How small can At²⁴⁺ be?

The astatine ion At²⁴⁺ has 61 electrons and a fixed nucleus, with H = Σᵢ(−½∇ᵢ² − 85/rᵢ) + W (continuum, nonrelativistic, atomic units), where W sums 1/rᵢⱼ over 1830 pairs. What do bounds on energies prove about ⟨Σrᵢ⟩, ⟨Σrᵢ²⟩ and ⟨Σ1/rᵢ²⟩ in an exact ground state, of energy E?

Bounds are rounded outwards (lower ones down, upper ones up), as are the two percentages that pin ⟨Σ1/rᵢ²⟩. The gap and percentages come from the printed numbers.

The Hartree–Fock determinant [Kr] 4d¹⁰ 4f¹⁴ 5s ²S gives E ≤ −21037. So for an observable A and any number t, a lower bound L on H + tA gives, in the ground state, t⟨A⟩ ≥ L − E ≥ L + 21037. Smearing the 61 electrons to Gaussians of width s lowers their repulsion, and their difference from a screening charge (charges q shaped like exp(−r²/a²)) has a positive Coulomb energy. Dropping that square gives Onsager's inequality W ≥ Σᵢu(rᵢ) − D, with u(r) = maxₛ[Σq erf(r/√(a² + s²))/r − 1/(√(2π)s)] and D = ΣΣqq′/√(π(a² + a′²)). That leaves independent electrons, whose lowest levels we add up. At t = 0, (q, a) = (1.7, 0.017), (6.3, 0.05), (16.1, 0.13), (36.4, 0.34) gives D ≤ 6795.46 (the unrounded sum of self-energies near 67.8, 317, 795, 1555 and cross terms near 229, 236, 205, 822, 753, 1817). At a few radii, with one term for each Gaussian and the smeared electron's self-energy last, adding the terms as rounded:

r | best s | u(r) | screened charge 85 − ru
0.01 | 0.012 | 86 + 137 + 139 + 121 − 33 = 450 | 80.5
0.03 | 0.018 | 52 + 121 + 136 + 120 − 22 = 407 | 72.8
0.1 | 0.038 | 17.0 + 61.5 + 113.3 + 116.7 − 10.5 = 298.0 | 55.2
0.3 | 0.088 | 5.7 + 21.0 + 53.3 + 93.8 − 4.5 = 169.3 | 34.2
1 | 0.38 | 1.70 + 6.30 + 16.09 + 36.20 − 1.05 = 59.24 | 25.8

Lower bounds on the filled levels of −½∇² − 85/r + u are 1s² −3180.16, 2s² −565.12, 2p⁶ −547.63, 3s² −156.05, 3p⁶ −147.34, 3d¹⁰ −130.72, 4s² −53.98, 4p⁶ −49.98, 4d¹⁰ −42.44, 4f¹⁴ −32.01, 5s −25.98, so E ≥ −14586.04 − 6795.46 ≥ −21382. That gap, 345 or 1.6% of the upper bound's size, gets divided by t, so t can't be small, while a large t distorts the atom.

The virial theorem puts the kinetic energy at T ≤ 21382. Hardy's inequality gives ⟨Σ1/rᵢ²⟩ ≤ 8T ≤ 171056. Filling oscillator shells, 2 × 1.5 + 6 × 2.5 + 12 × 3.5 + 20 × 4.5 + 21 × 5.5 = 265.5, gives ⟨Σrᵢ²⟩ ≥ 265.5²/2T ≥ 1.64. Filling hydrogenic ones gives ⟨Σ1/rᵢ⟩ ≤ 2√((2/2 + 8/8 + 18/18 + 32/32 + 1/50)T) ≤ 587, so ⟨Σrᵢ⟩ ≥ 61²/587 ≥ 6.3. Adding tA to the one-electron potential, and refitting the screening, gives, around the best t:

A | t | L | ⟨A⟩
Σ1/rᵢ² | −0.015 | −21995 | ≤ 63867
Σ1/rᵢ² | −0.03 | −22704 | ≤ 55567
Σ1/rᵢ² | −0.07 | −25378 | ≤ 62015
Σ1/rᵢ² | 0.03 | −20360 | ≥ 22566
Σ1/rᵢ² | 0.07 | −19284 | ≥ 25042
Σ1/rᵢ² | 0.15 | −17699 | ≥ 22253
Σrᵢ | 150 | −19144 | ≥ 12.6
Σrᵢ | 300 | −17172 | ≥ 12.8
Σrᵢ | 700 | −12510 | ≥ 12.1
Σrᵢ² | 200 | −20359 | ≥ 3.39
Σrᵢ² | 500 | −19224 | ≥ 3.62
Σrᵢ² | 1000 | −17682 | ≥ 3.35

With the term 500r², (q, a) = (1.5, 0.016), (4.7, 0.044), (11.9, 0.1), (43.1, 0.24) gives D ≤ 8321.59 and, per electron, the lower bounds 1s² −3134.36, 2s² −520.47, 2p⁶ −502.81, 3s² −107.87, 3p⁶ −99.77, 3d¹⁰ −84.55, 4s² 24.27, 4p⁶ 27.04, 4d¹⁰ 31.20, 4f¹⁴ 33.51, 5g 92.69, so H + tA ≥ −10901.77 − 8321.59 ≥ −19224. Hence ⟨Σrᵢ²⟩ ≥ (−19224 + 21037)/500 ≥ 3.62. Compared with t = 0, this filling has 1 more in 5g, with 1 fewer in 5s.

With the term 300r, (q, a) = (1.7, 0.017), (4.7, 0.046), (12.3, 0.1), (42.3, 0.24) gives D ≤ 8359.57 and, per electron, the lower bounds 1s² −3125.65, 2s² −499.17, 2p⁶ −483.85, 3s² −71.95, 3p⁶ −64.97, 3d¹⁰ −52.18, 4s² 63.26, 4p⁶ 66.00, 4d¹⁰ 70.35, 4f¹⁴ 74.12, 5g 132.20, so H + tA ≥ −8812.36 − 8359.57 ≥ −17172. Hence ⟨Σrᵢ⟩ ≥ (−17172 + 21037)/300 ≥ 12.8.

The term −0.03/r² lowers the effective l of s states to √(¼ − 0.06) − ½ = −0.064. Then (q, a) = (1.7, 0.015), (5.6, 0.047), (16.2, 0.12), (37.3, 0.34) gives D ≤ 6905.03 and, per electron, the lower bounds 1s² −3677.10, 2s² −615.70, 2p⁶ −559.72, 3s² −167.16, 3p⁶ −149.66, 3d¹⁰ −131.18, 4s² −56.68, 4p⁶ −50.31, 4d¹⁰ −42.32, 4f¹⁴ −31.80, 5s −26.60, so H + tA ≥ −15798.22 − 6905.03 ≥ −22704. Hence ⟨Σ1/rᵢ²⟩ ≤ (−22704 + 21037)/(−0.03) ≤ 55567.

For comparison, per electron in the determinant's (not canonical) orbitals:

subshell | ⟨1/r²⟩ | ⟨r⟩ | ⟨r²⟩
1s | 14294 | 0.0178 | 0.000423
2s | 1611 | 0.0747 | 0.00653
2p | 538 | 0.0630 | 0.00481
3s | 373 | 0.187 | 0.0398
3p | 125 | 0.178 | 0.0364
3d | 72.9 | 0.154 | 0.0278
4s | 98.9 | 0.402 | 0.181
4p | 32.8 | 0.403 | 0.183
4d | 18.3 | 0.402 | 0.185
4f | 11.0 | 0.393 | 0.179
5s | 29.1 | 0.784 | 0.682
sum over all 61 | 38024 | 17.1 | 7.12

So ⟨Σ1/rᵢ²⟩, of which 1s supplies 75%, is pinned between 65% and 147% of the determinant's value. The bound on ⟨Σrᵢ⟩ reaches 75% (from T alone, 37%), and that on ⟨Σrᵢ²⟩, of which 4f supplies 35%, reaches 51% (from T alone, 23%). Neither gets an upper bound, since for t < 0 the energy is unbounded below.